Inner projections for two particles in a two-dimensional trap, with softened dipolar repulsion

Two particles in ℝ² have H = ½(p₁² + p₂² + r₁² + r₂²) + V in oscillator units, with V = 80/(8 + r³) at distance r. E is the lowest level with relative angular momentum 2 (as for bosons) and an unexcited centre of mass.

Bounds are rounded outwards (lower ones down, upper ones up). Gaps come from the printed numbers.

Write the state as f(r) times the free r² exp(−r²/4). On f, H = 4 + K + V, and means ⟨…⟩ have the weight r⁵ exp(−r²/2). Here Krᵏ = k rᵏ − k(k + 4) rᵏ⁻², so Kr² = −12 + 2r² and Kr³ = −21r + 3r³. Its levels are 0, 2, 4, 6, … ⟨Krᵏ⟩ = 0 and ⟨r⟩ = μ = (15/8)√(π/2) ≈ 2.349964 give ⟨r²⟩ = 6, ⟨r³⟩ = 7μ, ⟨r⁴⟩ = 48, ⟨r⁵⟩ = 63μ, ⟨r⁶⟩ = 480, ⟨r⁷⟩ = 693μ, ⟨r⁸⟩ = 5760 and ⟨r⁹⟩ = 9009μ.

Schwarz's inequality gives V ≥ |g⟩⟨g|/⟨g²/V⟩ for any g. Choosing g = (K − ε)f makes this weaker repulsion solvable: it lifts as many of K's levels above ε as the quadratic form G = ⟨fg⟩ + ⟨g²/V⟩ has negative directions. Try f = 1, with Kf = 0 and 1/V = (8 + r³)/80:
⟨(8 + r³)f²⟩ = ⟨8 + r³⟩ = 8 + 7μ.
So G ≈ 0.30562ε² − ε, negative from 0 to 3.272. K's next level is 2, so this proves only E − 4 ≥ 2.

At ε = 2.865, two levels must be lifted:
f = 1 − 0.067r² − 0.014r³
g = −2.061 + 0.294r + 0.057955r² − 0.00189r³
⟨fg⟩ ≈ −0.5470
⟨g²/V⟩ ≈ 0.2714;
f = 1 − 0.45r² + 0.49r³
g = 2.535 − 10.29r + 0.38925r² + 0.06615r³
⟨fg⟩ ≈ ⟨2.535 − 10.29r − 0.7515r² + 5.9388r³ − 5.21726r⁴ + 0.160965r⁵ + 0.0324135r⁶⟩ ≈ −139.503
⟨g²/V⟩ ≈ ⟨0.642623 − 5.21703r + 10.7858r² − 0.687211r³ − 0.773114r⁴ + 1.35337r⁵ − 0.0955047r⁶ − 0.0151231r⁷ + 0.000643722r⁸ + 0.0000546978r⁹⟩ ≈ 139.442.
G ≈ [[−0.2756, −0.00187], [−0.00187, −0.061]] is negative definite, so E − 4 ≥ 2.865. Bazley's projection on 1, 2, 4, 8 and 16 of K's eigenfunctions gives 2.000, 2.823, 2.86588, 2.8661228 and 2.866125080.

Building f from the first n of 1, r², r³, …, with Rayleigh–Ritz in the same, encloses E − 4. Gaps are relative to V's shift of this level, about 2.87.
n | lower | upper | gap | time
2 | 2.82 | 2.95 | 4.5% | 9 ms
3 | 2.86585 | 2.86637 | 0.018% | 10 ms
4 | 2.86592 | 2.86622 | 0.010% | 10 ms
6 | 2.8661232 | 2.8661253 | 7.3×10⁻⁵% | 20 ms
8 | 2.86612473 | 2.86612514 | 1.4×10⁻⁵% | 30 ms
12 | 2.8661250826 | 2.8661250856 | 1.0×10⁻⁷% | 60 ms
So 6.8661250826 ≤ E ≤ 6.8661250856.